Is there a complete gap above band 4 of a body-centred cubic lattice with space group Ia3̄?

An atom in the infinite continuum has H = −∇² + V with

V = 1.5 (cos 2x + cos 2y + cos 2z) − 2.5 (sin 2x cos y sin z + cyclic).

Lengths are in units of a/2π and energies of (2πħ/a)²/2m, for a cube of side a. Reciprocal vectors G = (h, j, l) have integer entries with h + j + l even, and |G|² = h² + j² + l². Bound Δ = min E₅(k) − max E₄(k), over the whole Brillouin zone of the primitive cell. “+ cyclic” adds the two images, under x → y → z → x, of all the terms before it in its sum.

Bounds are rounded outwards (lower ones down, upper ones up), and squared distances are rounded up. Percentages and bounds on Δ come from the printed numbers, unless marked “before rounding” or “by slope”.

Term by term V ≥ −(1.5×3 + 2.5×3) = −12, and subdividing the cell proves V ≥ v = −5.11. Treated as separate oscillators (uncertified), the wells give no gap above band 4, to the digits shown.

well at (in units of π) | per primitive cell | V | curvatures κ | quanta √(2κ) | lowest level
(0.35, 0.35, 0.35) | 8 | −5.10 | 6.40, 9.40, 9.40 | 3.58, 4.34, 4.34 | 1.03

Symmetry and time reversal leave 1/24 of the zone, a polyhedron with corners Γ = (0, 0, 0), N = (1/2, 1/2, 0), N′ = (1/2, 0, 1/2), P = (1/2, 1/2, 1/2) and H = (1, 0, 0), where |k|² ≤ 1. Plane waves up to a cutoff give upper bounds. On the rest H(k) ≥ d(G) = (|G| − |k|max)² − 5.11. If every d exceeds 1.1, subtracting Σ V|G⟩⟨G|V/(d − 1.1) over them (Schur) gives a lower matrix, whose levels below 1.1 are lower bounds at every k. Where a coarse search puts the edges, the two matrices give:

G² up to | waves | least d | E₄ at H | E₅ at Γ
4 | 19 | (√6 − 1.00)² − 5.11 ≈ −3.0 | ≤ 1.1141, no lower bound | ≤ 0.7501, no lower bound
10 | 79 | (√12 − 1.00)² − 5.11 ≈ 1.0 | ≤ 0.4632, no lower bound | ≤ 0.3009, no lower bound
16 | 141 | (√18 − 1.00)² − 5.11 ≈ 5.4 | [0.2261, 0.3736] | [0.2177, 0.2337]
26 | 321 | (√30 − 1.00)² − 5.11 ≈ 14.9 | [0.3159, 0.3179] | [0.22731, 0.22821]
34 | 429 | (√36 − 1.00)² − 5.11 ≈ 19.9 | [0.31654, 0.31695] | [0.227776, 0.227804]

With 429 waves, the symmetry points and corners show that Δ ≤ 0.2279 − 0.3165 = −0.0886:

k | levels for V = 0 | lower bands, roughly | E₄ | E₅
Γ | 0, 2 (×12) | −1.119, −0.202, −0.202 | [−0.2023, −0.2021] | [0.2277, 0.2279]
N | 1/2 (×2), 3/2 (×4) | −0.765, −0.765, −0.317 | [−0.3168, −0.3165] | [0.6435, 0.6438]
P | 3/4 (×4), 11/4 (×12) | −0.591, −0.590, −0.590 | [−0.5907, −0.5904] | [1.0232, 1.0236]
H | 1 (×6) | −0.667, −0.667, −0.667 | [0.3165, 0.3170] | [0.4027, 0.4031]

In between, use that H(k) − |k|² is affine in k. Cut the domain into eight cells and freeze the four lowest states of each centre. Their top Ritz value is at least E₄ and convex in k, so the corners prove E₄ ≤ 0.4611:

corners (worst 6 cells) | top Ritz value there
(1/2, 0, 0), (3/4, 0, 1/4), (3/4, 1/4, 1/4), H | 0.0883, 0.0835, 0.0513, 0.4611
(1/2, 0, 0), (3/4, 1/4, 0), (3/4, 1/4, 1/4), H | 0.0883, 0.0836, 0.0537, 0.4598
(1/2, 0, 0), N, P, (3/4, 1/4, 1/4) | 0.2272, −0.1844, −0.4020, −0.0243
(1/2, 0, 0), N′, P, (3/4, 1/4, 1/4) | 0.2235, −0.1874, −0.4024, −0.0232
Γ, N, P, (1/2, 0, 0) | 0.1501, −0.1946, −0.2945, 0.1469
Γ, N′, P, (1/2, 0, 0) | 0.1454, −0.2044, −0.2848, 0.1439

For E₅, cut the domain afresh, and in each cell add to the lower matrix a large multiple of the projector on the centre's four lowest states. That has rank four, so the least eigenvalue μ is still at most E₅. For any point c, μ − |k − c|² is concave in k, so its least value at the corners bounds the whole cell. With rounded entries this gives E₅ ≥ 0.1503:

corners (worst 6 cells) | μ there | c | squared distance to c | least difference
Γ, (1/4, 0, 1/4), (1/4, 1/4, 1/4), (1/2, 0, 0) | 0.1562, 0.3733, 0.4374, 0.3528 | (0.05, 0, 0) | 0.0025, 0.1025, 0.1650, 0.2025 | 0.1503
Γ, (1/4, 1/4, 0), (1/4, 1/4, 1/4), (1/2, 0, 0) | 0.1570, 0.3697, 0.4355, 0.3390 | (0.07, 0, 0) | 0.0049, 0.0949, 0.1574, 0.1849 | 0.1521
(1/2, 0, 0), N, P, H | 0.2930, 0.5775, 0.9055, 0.2397 | (0.8, 0, 0) | 0.0900, 0.3400, 0.5900, 0.0400 | 0.1997
(1/2, 0, 0), N′, P, H | 0.3067, 0.6002, 0.9033, 0.2329 | (0.82, 0, 0) | 0.1024, 0.3524, 0.6024, 0.0324 | 0.2005
(1/4, 1/4, 1/4), N, P, (1/2, 0, 0) | 0.4705, 0.5618, 0.9432, 0.2540 | (1/2, 0, 0) | 0.1875, 0.2500, 0.5000, 0 | 0.2540
(1/4, 1/4, 1/4), N′, P, (1/2, 0, 0) | 0.4684, 0.5707, 0.9431, 0.2832 | (1/2, 0, 0) | 0.1875, 0.2500, 0.5000, 0 | 0.2809

Conversely, E₄ ≥ 0.31654 at H and E₅ ≤ 0.227804 at Γ, so Δ ≤ −0.088736. The slack is the distance to that, as a share of its size. Now bisect the worst cell repeatedly, each half keeping its parent's bound if that is better. Here the corner values and distances aren't rounded. For comparison, the last column uses only that √(E + 5.11) has slope at most 1 in k, with at least as many cells.

cells | max E₄ ≤ | min E₅ ≥ | Δ ≥ | slack | time | Δ ≥, by slope
2 + 2 | 0.7085 | −0.1158 | −0.8243 | 829% | 0.3 s | −4.5761
8 + 8 | 0.4611 | 0.1524 | −0.3087 | 248% | 1.6 s | −3.0425
40 + 40 | 0.3174 | 0.2276 | −0.0898 | 1.2% | 8.4 s | −1.5798
200 + 40 | 0.31695 | 0.22764 | −0.08931 | 0.65% | 15 s | −0.7388

So −0.08931 ≤ Δ ≤ −0.088736, and the bands overlap. Before rounding, the cutoff's uncertainty in the two levels behind the upper bound makes up 76% of this interval. Discarding the cells whose bounds rule them out puts the maximum within 0.016 of H and the minimum within 0.016 of Γ, up to symmetry, so the overlap is indirect.

The same proof at other depths gives:

V scaled by | max E₄ | min E₅ | Δ
0.5 | [1.1544, 1.1632] | [1.0443, 1.0445] | [−0.1189, −0.1099]
1 | [0.31654, 0.31695] | [0.22764, 0.227804] | [−0.08931, −0.088736]
1.5 | [−1.2312, −1.2290] | [−0.9684, −0.9679] | [0.2606, 0.2633]
2 | [−2.8650, −2.8582] | [−2.3176, −2.3149] | [0.5406, 0.5501]

The gap opens between 1 and 1.5 times this depth.